Order of two Bloch levels at Γ in a body-centred tetragonal lattice with space group I4/mcm

A particle in the infinite continuum has H = −∇² + V, with

V = −0.5 C₁ − 1.5 C₂
C₁ = cos 2x + cos 2y
C₂ = sin 2x sin y cos z − sin x sin 2y cos z

The coordinates are the phases bᵢ·r of the conventional cell's reciprocal basis, so ∇² = ∂x² + ∂y² + 0.25∂z², with energies in units of ħ²b₁²/2m. Reciprocal vectors G = (h, j, l) have integer entries with h + j + l even, and |G|² = h² + j² + 0.25l².

At Bloch vector k = (0, 0, 0), sector A is even under (x, y, z) → (−y, −x, z + π), and odd under (−x, y, z + π) and (x, y, −z). Sector B is even under (−y, x, −z), and odd under (x, −y, z + π) and (−y, −x, z + π). Bound their lowest levels, E_A and E_B, and Δ = E_B − E_A.

Bounds are rounded outwards (lower ones down, upper ones up), and each term in a sum's upper bound is rounded up. Percentages and bounds on Δ come from the printed numbers.

Term by term V ≥ −(0.5×2 + 1.5×2) = −4, and subdividing the cell proves V ≥ v = −2.13.

Sector A has symmetrized waves of kinetic energy 1.25, 3, 3.25, …, of which six are needed.

function | kinetic energy t | mean square
f₁ = cos x sin z − cos y sin z | 1.25 | 1/2
f₂ = sin x sin y sin 2z | 3 | 1/8
f₃ = cos 2x cos y sin z − cos x cos 2y sin z | 5.25 | 1/4
f₄ = sin 2x sin 2y sin 2z | 9 | 1/8
f₅ = cos 3x sin z − cos 3y sin z | 9.25 | 1/2
f₆ = sin 3x sin y sin 2z + sin x sin 3y sin 2z | 11 | 1/4

C₁f₁ = (1/2) f₁ − f₃ + (1/2) f₅
C₂f₁ = (1/2) f₂ − (1/2) f₄ + (1/4) f₆
Vf₁ = −0.25 f₁ − 0.75 f₂ + 0.5 f₃ + 0.75 f₄ − 0.25 f₅ − 0.375 f₆

So f₁ has energy θ = 1.25 − 0.25 = 1, and squared couplings (after normalization) w₂ = 0.75²/4 = 0.140625, w₃ = 0.5²/2 = 0.125, w₄ = 0.75²/4 = 0.140625, w₅ = 0.25² = 0.0625 and w₆ = 0.375²/2 = 0.0703125. Orthogonal to f₁, H ≥ t + v ≥ 3 − 2.13 = 0.87. By the Schur complement, any E below 0.87 with Σ w/(t + v − E) ≤ θ − E is a lower bound. At E = 0.51 the sum is 0.140625/0.36 + 0.125/2.61 + 0.140625/6.36 + 0.0625/6.61 + 0.0703125/8.36 ≤ 0.391 + 0.048 + 0.023 + 0.010 + 0.009 = 0.481, and θ − E = 0.49, so E_A ≥ 0.51. Temple's inequality gives nothing from f₁, since 0.87, the bound on the sector's second level, doesn't exceed θ. V averages 0.5 in f₂, so f₁ + u f₂ has energy (1 − 0.375 u + 0.875 u²)/(1 + 0.25 u²), and u = 0.29 gives E_A ≤ 0.95.

Sector B starts at t = 1.25, 3.25, 5.25, …, of which five are needed.

function | t | mean square
g₁ = cos x cos z + cos y cos z | 1.25 | 1/2
g₂ = cos 2x cos y cos z + cos x cos 2y cos z | 5.25 | 1/4
g₃ = cos 3x cos z + cos 3y cos z | 9.25 | 1/2
g₄ = sin 3x sin y − sin x sin 3y | 10 | 1/2
g₅ = sin 3x sin y cos 2z − sin x sin 3y cos 2z | 11 | 1/4

C₁g₁ = (1/2) g₁ + g₂ + (1/2) g₃
C₂g₁ = (1/4) g₄ + (1/4) g₅
Vg₁ = −0.25 g₁ − 0.5 g₂ − 0.25 g₃ − 0.375 g₄ − 0.375 g₅

Here θ = 1.25 − 0.25 = 1, and w₂ = 0.5²/2 = 0.125, w₃ = 0.25² = 0.0625, w₄ = 0.375² = 0.140625 and w₅ = 0.375²/2 = 0.0703125. E must stay below 3.25 − 2.13 = 1.12. At E = 0.904 the sum is 0.125/2.216 + 0.0625/6.216 + 0.140625/6.966 + 0.0703125/7.966 ≤ 0.0565 + 0.0101 + 0.0202 + 0.0089 = 0.0957, and θ − E = 0.096, so E_B ≥ 0.904. Temple's inequality, with variance Σw = 0.3984375, gives 1 − 0.3984375/0.12 ≥ −2.321. V averages −0.25 in g₂, so g₁ + u g₂ has energy (1 − 0.5 u + 2.5 u²)/(1 + 0.5 u²), and u = 0.12 gives E_B ≤ 0.970.

So far −0.046 ≤ Δ ≤ 0.46, which leaves the order open. Now let P project on a sector's n functions of least kinetic energy, listed above or not. Ritz's upper bound ignores the rest. Schur's lower bound keeps the couplings to them, but lowers V to −2.13 among them. Aronszajn's lowers W = V + 2.13 ≥ 0 to WP(PWP)⁻¹PW, and also bounds the second level, which Temple's inequality needs.

sector | n | Ritz (upper) | Schur | Aronszajn | Temple | (upper − best lower)/splitting | time
A | 1 | 1.00 | 0.51 | 0.56 | −3.50 | 770% | 5 ms
A | 3 | 0.944 | 0.856 | 0.861 | 0.711 | 145% | 5 ms
A | 7 | 0.920 | 0.875 | 0.877 | 0.756 | 75% | 5 ms
A | 16 | 0.88737 | 0.88709 | 0.88710 | 0.88495 | 0.47% | 6 ms
A | 38 | 0.887154 | 0.887126 | 0.887126 | 0.886795 | 0.049% | 10 ms
A | 85 | 0.88712893 | 0.88712889 | 0.88712889 | 0.88712834 | 7.0×10⁻⁵% | 19 ms
B | 1 | 1.000 | 0.904 | 0.908 | −2.321 | 161% | 5 ms
B | 3 | 0.969 | 0.936 | 0.937 | 0.853 | 56% | 5 ms
B | 7 | 0.9500 | 0.9427 | 0.9428 | 0.9209 | 13% | 5 ms
B | 17 | 0.944348 | 0.944293 | 0.944294 | 0.943735 | 0.094% | 6 ms
B | 39 | 0.94430014 | 0.94429937 | 0.94429938 | 0.94428907 | 0.0013% | 9 ms

Hence 0.05717045 ≤ Δ ≤ 0.05717125, and A is lower. Among all the levels at this k (uncertified), E_A is band 5 and E_B is band 6.

First-order perturbation theory gives Δ = 0, missing the splitting. Second order gives 1 − 0.140625/1.75 − 0.125/4 − 0.140625/7.75 − 0.0625/8 − 0.0703125/9.75 ≈ 0.8552 for A, which is provably too low, by about 56% of |Δ|. For B it gives 1 − 0.125/4 − 0.0625/8 − 0.140625/8.75 − 0.0703125/9.75 ≈ 0.9377, which is provably too low, by about 12% of |Δ|.

Against E_A ≈ 0.8871, at n = 7 the Ritz value, 0.9196, is 0.0325 too high and the Schur bound, 0.8755, is 0.0116 too low. The omitted part of the state has mean kinetic energy 9.6 and mean potential 0.2 (uncertified), where the bound assumes −2.13. Giving every omitted function the least of their kinetic energies, 9, makes the Schur bound 0.8704, which multiplies its error by 1.4. Using the floor −4 instead makes the Schur bound 0.8577, which multiplies its error by 2.5.